Binary alloy on the sodalite net, with V₁, V₂ and W

The infinite sodalite net has sites (2,1,0), (1,2,0), (2,0,1), (0,2,1), (1,0,2), (0,1,2), repeated with periods (2,2,2), (2,−2,2) and (−2,2,2), with metric R² = x² + y² + z². Each site has an occupation n = 0 or 1, and H = Σ V nᵢnⱼ + Σ W nᵢnⱼnₖ, counting each pair once, with couplings labelled by symmetry class. A solute atom has n = 1, and a host atom n = 0. W acts on every image of the triangle (2,1,0), (1,2,0), (2,0,1) (4 per site).

class | R² | example | pairs per site
1 | 2 | (2,1,0) to (1,2,0) | 2
2 | 4 | (2,−1,0) to (2,1,0) | 1

Bound the least energy per site E₀ at each concentration θ from 0 to 1, for (V₁, V₂, W) = (6, 4, −1), (6, 1, −1), (4, 3, −1), (3, −2, 1) and (−12, 10, 3).

With spatial averages θ = ⟨n⟩, P = ⟨nᵢnⱼ⟩ and T = ⟨nᵢnⱼnₖ⟩, the energy per site is E = 2V₁P₁ + V₂P₂ + 4WT. An inequality that holds in every state of a small cluster can be averaged over all the cluster's symmetry images. That makes it a linear constraint on these moments in any configuration, periodic or not. Below, a, b, c, … are the values on a cluster's sites, in order, and brackets give the classes of their pairs. Coexisting domains of two structures attain the chord between their points (θ, E). Kanamori's method proves a chord to be E₀ by writing E minus the chord as a sum of nonnegative terms.

For (6, 4, −1), E = 12P₁ + 4P₂ − 4T. A search of periodic cells suggests these structures, with moments (θ, P₁, P₂, T):
I: the pure host; (0, 0, 0, 0); E = 0
II: solute atoms only at (3,2,0), (2,0,1), (0,1,2), with periods (4,0,0), (0,4,0), (0,0,4) (12-site cell, space group R32); (1/4, 0, 0, 0); E = 0
III: solute atoms only at (1,2,0), (3,2,0), (2,0,1), (0,1,2), (0,3,2), (2,0,3), with periods (4,0,0), (0,4,0), (0,0,4) (12-site cell, space group Pm-3n); (1/2, 0, 1/2, 0); E = 2
IV: host atoms only at (2,1,0), (1,0,2), (0,2,3), with periods (4,0,0), (0,4,0), (0,0,4) (12-site cell, space group R32); (3/4, 1/2, 1/2, 3/8); E = 13/2
V: the pure solute; (1, 1, 1, 1); E = 12

On the triangle a (2,1,0), b (1,2,0), c (2,0,1) [ab, ac in class 1; abc in T], ⟨ab(1−c) + ac(1−b)⟩ = 2P₁ − 2T, so L₁ = P₁ − T ≥ 0.
Chord I–II is exact, as E = 4L₁ + 8P₁ + 4P₂ ≥ 0.
On the square a (2,0,−1), b (2,−1,0), c (2,1,0), d (2,0,1) [ab, ac, bd, cd in class 1; ad, bc in 2], the integer N = a+b+c+d has ⟨N⟩ = 4θ and ⟨N²⟩ = 4θ + 8P₁ + 4P₂, so (N−1)(N−2) ≥ 0 gives L₂ = 1 − 4θ + 4P₁ + 2P₂ ≥ 0.
Chord II–III is exact, as E − (8θ − 2) = 4L₁ + 2L₂ ≥ 0.
On (2,1,0), (1,2,0) [in class 1], L₃ = ⟨(1−a)(1−b)⟩ = 1 − 2θ + P₁ ≥ 0.
On the sites of L₂, N = a+b+c+d has ⟨N⟩ = 4θ and ⟨N²⟩ = 4θ + 8P₁ + 4P₂, so (N−2)(N−3) ≥ 0 gives L₄ = 3 − 8θ + 4P₁ + 2P₂ ≥ 0.
On the tetrahedron a (2,0,−1), b (2,1,0), c (1,2,0), d (2,0,1) [ab, bc, bd in 1; ad in 2; abc, bcd in T], L₅ = ⟨abd(1−c) + c(1−a)(1−d) + (1−a)(1−b)(1−c)(1−d)⟩ = 1 − 3θ + 3P₁ + P₂ − 2T ≥ 0.
Chord III–IV is exact, as E − (18θ − 7) = 2L₃ + L₄ + 2L₅ ≥ 0.
On (2,−1,0), (2,1,0) [in class 2], L₆ = ⟨(1−a)(1−b)⟩ = 1 − 2θ + P₂ ≥ 0.
Chord IV–V is exact, as E − (22θ − 10) = 6L₃ + 2L₅ + 2L₆ ≥ 0.

The formation energies E − 12θ are −3 (II), −4 (III) and −5/2 (IV). A linear program at fixed θ also bounds E₀, starting from the range that the one-site moment leaves each term alone (Fréchet's inequalities). The table gives its bound at the θ of II, III and IV as larger clusters are admitted, and the worst gap there, relative to the 3/2 by which III beats a random arrangement with the same θ, which has E = 7/2.

θ | 1/4 | 1/2 | 3/4 | gap
each term alone (Fréchet) | −1 | −2 | 5 | 267%
plus L on ≤ 3 sites | 0 | 0 | 6 | 133%
plus L on ≤ 4 sites | 0 | 2 | 13/2 | 0

For (6, 1, −1), E = 12P₁ + P₂ − 4T. The candidates are:
I: θ = 0, E = 0
II: θ = 1/4, E = 0
III: θ = 1/2, E = 1/2
V: θ = 1, E = 9

Chord I–II is exact, as E = 4L₁ + 8P₁ + P₂ ≥ 0.
Chord II–III is exact, as E − (2θ − 1/2) = 4L₁ + (1/2)L₂ + 6P₁ ≥ 0.
Chord III–V is exact, as E − (17θ − 8) = 2L₁ + 7L₃ + L₅ ≥ 0.
The formation energies E − 9θ are −9/4 (II) and −4 (III).

For (4, 3, −1), E = 8P₁ + 3P₂ − 4T. The candidates are:
I: θ = 0, E = 0
II: θ = 1/4, E = 0
VI: solute atoms only at (2,1,0), (1,2,0), (2,0,1), with periods (2,2,2), (2,−2,2), (−2,2,2) (6-site cell, space group R32); (1/2, 1/4, 0, 1/8); E = 3/2
IV: θ = 3/4, E = 4
V: θ = 1, E = 7

Chord I–II is exact, as E = 4L₁ + 4P₁ + 3P₂ ≥ 0.
On a (2,0,−1), b (2,−1,0), c (2,1,0), d (1,2,0), e (2,0,1), f (1,0,2), add these lines, whose means follow the arrows:
  −(a + b + c + e) → −4θ
  ab + ac + be + cd + ce + ef → 6P₁
  ae + bc → 2P₂
  −(acd + bef + cde + cef) → −4T
Over 2⁶ states the least sum is −1, so L₇ = 1 − 4θ + 6P₁ + 2P₂ − 4T ≥ 0.
Chord II–VI is exact, as E − (6θ − 3/2) = (1/2)L₂ + L₇ ≥ 0.
Chord VI–IV is exact, as E − (10θ − 7/2) = (1/2)L₄ + 2L₅ ≥ 0.
Chord IV–V is exact, as E − (12θ − 5) = 2L₃ + 2L₅ + L₆ ≥ 0.
The formation energies E − 7θ are −7/4 (II), −2 (VI) and −5/4 (IV).

For (3, −2, 1), E = 6P₁ − 2P₂ + 4T. The candidates are:
I: θ = 0, E = 0
III: θ = 1/2, E = −1
VII: host atoms only where x ≡ 1 mod 2 (6-site cell, space group I4/mmm); (2/3, 1/3, 2/3, 0); E = 2/3
V: θ = 1, E = 8

On the sites of L₆, L₈ = ⟨b(1−a)⟩ = θ − P₂ ≥ 0.
Chord I–III is exact, as E + 2θ = 2L₈ + 6P₁ + 4T ≥ 0.
Chord III–VII is exact, as E − (10θ − 6) = 6L₃ + 2L₈ + 4T ≥ 0.
On the sites of L₁, L₉ = ⟨a(1−b)(1−c)⟩ = θ − 2P₁ + T ≥ 0.
Chord VII–V is exact, as E − (22θ − 14) = 14L₃ + 2L₈ + 4L₉ ≥ 0.
The formation energies E − 8θ are −5 (III) and −14/3 (VII).

For (−12, 10, 3), E = −24P₁ + 10P₂ + 12T. The candidates are:
I: θ = 0, E = 0
VI: θ = 1/2, E = −9/2
VIII: host atoms only where x + y + z ≡ 0 mod 3 (18-site cell, space group P-3m1); (2/3, 1/2, 1/3, 1/3); E = −14/3
V: θ = 1, E = −2

On a (2,0,−1), b (2,1,0), c (1,2,0), d (3,2,0), e (2,0,1), add:
  3b → 3θ
  −2(ab + bc + bd + be) → −8P₁
  ae + cd → 2P₂
  abc + abd + bce + bde → 4T
Over 2⁵ states the least sum is 0, so L₁₀ = 3θ − 8P₁ + 2P₂ + 4T ≥ 0.
Chord I–VI is exact, as E + 9θ = 3L₁₀ + 4P₂ ≥ 0.
Chord VI–VIII is exact, as E − (−θ − 4) = 4L₆ + 3L₁₀ ≥ 0.
Chord VIII–V is exact, as E − (8θ − 10) = 10L₆ + 12L₉ ≥ 0.
The formation energies E + 2θ are −7/2 (VI) and −10/3 (VIII). At θ = 1/2 the linear program's bound, with Fréchet's inequalities always kept, drops from −9/2 to −6 without L₁₀. No other single L matters there.

The searches whose results were kept took 0.1 s, with candidate clusters and inequalities already listed.